Quantum bond vibrations in a C₉H₉⁻ skeleton with one five-membered ring

In a Su–Schrieffer–Heeger model without Coulomb terms, 10 π electrons in all, each of spin ½, move on 9 carbon atoms, bonded along 1–2–3–4–5–6–7–8–9–5. The one-electron matrix h has −t on each of the 9 bonds, and each t is the coordinate of its own untruncated oscillator, with the potential (t − 1)²/κ and the quantum ω. In units of an unstrained bond's hopping, κ = 0.8 and ω = 0.1. Enclose the ground energy E, counted from the free oscillators' zero-point energy.

Bounds are rounded outwards (lower ones down, upper ones up), and both terms of a bond's energy are rounded so as to lower it. The tables' gaps come from the printed numbers.

At t = 1, det(x + h) = (x − 1)(x + 2)(x² − x − 1)(x² + x − 1)(x³ − x² − 3x + 1). The occupied Hückel levels are −2.170, −1.618, −1.000, −0.618, −0.311, which before rounding give −11.435. A Lewis structure that doubles 2–3, 4–5, 6–7, 8–9, at t = 1.8, gives E ≤ −4·2.8 = −11.2.

At any geometry the electrons' energy is at least −tr|X| + μ, with X = h − μ, and tr|X| ≤ tr(A + XA⁻¹X)/2 for every matrix A > 0. That is quadratic in the t's, so H lies above a set of softened harmonic oscillators. For μ = 0 and a diagonal A, each atom adds −A/2. A bond gains −ct², with c the mean of 1/A on its two atoms, and its ground energy is −c/(1 − κc) + (ω/2)(√(1 − κc) − 1).
A = 2.2, as in McClelland's bound, gives E ≥ −9·1.1 − 9(0.7143 + 0.0102) = −16.4205. Better, take A = 1.7 on the one atom with one bond, 2.2 on the seven atoms with two bonds and 2.6 on the one atom with three bonds:
one bond of type 1–2: c = 195/374, 1 − κc = 109/187, energy −0.8945 − 0.0119
five bonds of type 2–2: c = 5/11, 1 − κc = 7/11, energy −0.7143 − 0.0102
three bonds of type 2–3: c = 60/143, 1 − κc = 95/143, energy −0.6316 − 0.0093
So E ≥ −(1·1.7 + 7·2.2 + 1·2.6)/2 − 1·0.9064 − 5·0.7245 − 3·0.6409 = −16.3016.

From above, relaxing the bonds to t = 1 + κp, with p the bond order, moves the levels to −3.21, −2.48, −1.54, −0.97, −0.59, at an elastic cost of 3.097. From the unrounded levels, that determinant gives E ≤ −14.493, and mixing in states with one phonon and one electron–hole pair gives E ≤ −14.521 (20 ms). The unrounded levels' HOMO–LUMO gap goes from 0.929 to 1.736. The tables give upper minus lower bound relative to the upper bound's gain over Hückel, here 3.086. The choice A = |X|, with μ at the Fermi level, makes the inequality exact at one geometry. At the relaxed one its diagonal is 1.61, 2.10, 1.96, 1.95, 2.29, 1.96, 2.02, 2.02, 1.96. The first two rows are worked above, and each later bound is a separate certificate with a full matrix A.
A | E ≥ | gap
a number | −16.4205 | 62%
by number of bonds | −16.3016 | 58%
|X| with every t ≈ 1.51 | −14.956 | 14%
|X| at the relaxed geometry | −14.626 | 3.4%
optimized (30 ms) | −14.624 | 3.3%

At the relaxed geometry the comparison potential touches the true one and is convex, so for classical nuclei that geometry is the global minimum (to 10⁻⁶ in energy). The optimized A leaves frequencies of 0.58, 0.64, 0.66, 0.69, 0.71, 0.76, 0.78, 0.80, 0.82 times ω. Against the determinant it loses 0.131, 0.91% of that in the potential's minimum and 99.09% in zero-point energy, while the phonon admixture gains 0.028. Uncertified:
bonds | Hückel p | relaxed t | mean t in the lower bound
1–2 | 0.87 | 1.74 | 1.73
2–3 | 0.49 | 1.30 | 1.31
3–4 | 0.78 | 1.68 | 1.67
4–5 | 0.47 | 1.31 | 1.32
5–6, 5–9 | 0.57 | 1.47 | 1.46
6–7, 8–9 | 0.68 | 1.54 | 1.54
7–8 | 0.62 | 1.49 | 1.49

one change | range of relaxed t | E ≥, relaxed A | E ≥, optimized A | E ≤ | gap
ω = 0.03 | as above | −14.534 | −14.534 | −14.502 | 1.0%
ω = 0.3 | as above | −14.889 | −14.876 | −14.571 | 9.7%
ω = 0.5 | as above | −15.152 | −15.119 | −14.615 | 16%
ω = 1 | as above | −15.809 | −15.700 | −14.705 | 30%
κ = 0.1 | 1.05 to 1.09 | −11.835 | −11.834 | −11.817 | 4.5%
κ = 0.2 | 1.09 to 1.18 | −12.234 | −12.233 | −12.201 | 4.2%
κ = 0.3 | 1.13 to 1.27 | −12.632 | −12.632 | −12.586 | 4.0%
κ = 1.2 | 1.40 to 2.13 | −16.225 | −16.222 | −16.085 | 2.9%
κ = 1.5 | 1.46 to 2.42 | −17.429 | −17.424 | −17.266 | 2.7%